Casimir bounds for Fe₇ as a sulfide-bridged vertex-sharing double cubane

Sites 1, 2, 3, 5, 6, 7 are Fe³⁺ (s = 5/2); site 4 is Fe²⁺ (s = 2). H = Σ J Sᵢ·Sⱼ over 12 bonds (model values, cm⁻¹):
J = 250 on 1–2, 1–3, 2–3, 5–6, 5–7, 6–7
J = 100 on 1–4, 2–4, 3–4, 4–5, 4–6, 4–7
Bound E₀, the lowest of its 233,280 energies, by splitting H into solvable pieces.

Bounds are rounded outwards (lower ones down, upper ones up). Gaps come from the printed bounds.

If H is a sum of pieces, E₀ is at least the sum of their lowest eigenvalues. S(A) sums the spins on the sites A, so S(A)² = Σ s(s+1) + 2Σ Sᵢ·Sⱼ. Two such spins of sizes a and b, coupled to c (written a ⊗ b → c), have S(A)·S(B) = [c(c+1) − a(a+1) − b(b+1)]/2. Images are under the 72 symmetries generated by (2 3), (6 7), (5 6), (1 2) and (1 5)(2 6)(3 7).

Minimizing each bond, E₀ ≥ −6×250×(5/2)×(5/2 + 1) − 6×100×2×(5/2 + 1) = −17325. That would need S₄·S(1,2,3,5,6,7) = −6×7 = −42, below its minimum −32.

A star is a site with some of its neighbours. A linear program shares the couplings among stars:
  100 S₁·S(2,3,4) ≥ −100×(5/2)×(7 + 1) = −2000; likewise S₂·S(1,3,4), S₃·S(1,2,4), S₅·S(4,6,7), S₆·S(4,5,7) and S₇·S(4,5,6)
  25 S₁·S(2,3) ≥ −25×(5/2)×(5 + 1) = −375; likewise S₂·S(1,3), S₃·S(1,2), S₅·S(6,7), S₆·S(5,7) and S₇·S(5,6)
Pairs in several pieces get their full J: 2×100 + 2×25 = 250 on 1–2 (and pairs equivalent by symmetry). So E₀ ≥ −6×2000 − 6×375 = −14250. No weights do better: ⟨Sᵢ·Sⱼ⟩ = −7.5 on 1–2, 1–3, 2–3, 5–6, 5–7, 6–7; −5 on 1–4, 2–4, 3–4, 4–5, 4–6, 4–7 obeys all such inequalities at this energy. But it makes S(1,2,3,4)² = 32.25 + 2×(−3×7.5 − 3×5) = −42.75, below its minimum 0.75.

Adding triangles and tetrahedra:
  50 S(1,2,3,4)² ≥ 50×(1/2)×(3/2) = 37.5; likewise S(4,5,6,7)²
  75 S(1,2,3)² ≥ 75×(1/2)×(3/2) = 56.25; likewise S(5,6,7)²
Pairs in several pieces get their full J: 150 + 100 = 250 on 1–2 (and pairs equivalent by symmetry). Subtract the squares' s(s+1) terms, 750×8.75 + 100×6 = 7162.5. So E₀ ≥ 2×37.5 + 2×56.25 − 7162.5 = −6975. Bicliques such as S(1,2)·S(3,4) gain nothing.

S(A)², S(B)² and S(A)·S(B) commute, so mixed pieces are solvable too, bonded or not:
  100 S₄·S(1,2,3) + 125 S(1,2,3)² is least at 2 ⊗ 1/2 → 3/2: 100×(−1.5) + 125×0.75 = −56.25 [2 images]
Subtract the squares' s(s+1) terms, 750×8.75 = 6562.5. So E₀ ≥ −2×56.25 − 6562.5 = −6675.

Any state's mean energy bounds E₀ from above. A collinear state with 2, 4, 5 down frustrates 1–3, 2–4, 4–5, 6–7 and gives −4×1562.5 − 4×500 + 2×500 + 2×1562.5 = −4125. In a coupled state Sᵢ acts as gᵢS(A) (projection theorem), with g = 1 at first. Joining A to B adds the energy K times the product S(A)·S(B), where K = Σ J gᵢgⱼ over the bonds between them:
  S₅ with S₇, 5/2 ⊗ 5/2 → 3: product (12 − 8.75 − 8.75)/2 = −2.75, K = 250, energy −687.5; g scales by 1/2 and 1/2.
  S(5,7) with S₆, 3 ⊗ 5/2 → 1/2: product (0.75 − 12 − 8.75)/2 = −10, K = 2×250×(1/2) = 250, energy −2500; g scales by (12 − 10)/0.75 = 8/3 and −5/3.
  S₂ with S₃, 5/2 ⊗ 5/2 → 3: product (12 − 8.75 − 8.75)/2 = −2.75, K = 250, energy −687.5; g scales by 1/2 and 1/2.
  S₁ with S(2,3), 5/2 ⊗ 3 → 1/2: product (0.75 − 8.75 − 12)/2 = −10, K = 2×250×(1/2) = 250, energy −2500; g scales by (8.75 − 10)/0.75 = −5/3 and 8/3.
  S₄ with S(5,6,7), 2 ⊗ 1/2 → 3/2: product (3.75 − 6 − 0.75)/2 = −1.5, K = 2×100×(4/3) + 100×(−5/3) = 100, energy −150; g scales by (6 − 1.5)/3.75 = 6/5 and −1/5.
  S(1,2,3) with S(4,5,6,7), 1/2 ⊗ 3/2 → 1: product (2 − 0.75 − 3.75)/2 = −1.25, K = 100×(−5/3)×(6/5) + 2×100×(6/5)×(4/3) = 120, energy −150.
So E₀ ≤ −2×687.5 − 2×2500 − 2×150 = −6675, with S = 1.

method | certified E₀ | relative gap to −6675.0
12 bonds | ≥ −17325.0 | 160%
+ 81 stars | ≥ −14250.0 | 113%
+ 10 triangles and tetrahedra | ≥ −6975.0 | 4.5%
+ 6 bicliques | ≥ −6975.0 | 4.5%
2 pieces as above | ≥ −6675.0 | 0
SDP, ⟨O†O⟩ ≥ 0 for O linear in the spins (3 moments, <0.1 s) | ≥ −6802.6 | 1.9%
SDP, O quadratic (19 moments, <0.1 s) | ≥ −6685.1 | 0.15%
collinear | ≤ −4125.0 | 38%
coupled | ≤ −6675.0 | 0

The bounds meet: E₀ = −6675 cm⁻¹ exactly, and the coupled state minimizes every piece of the last split at once.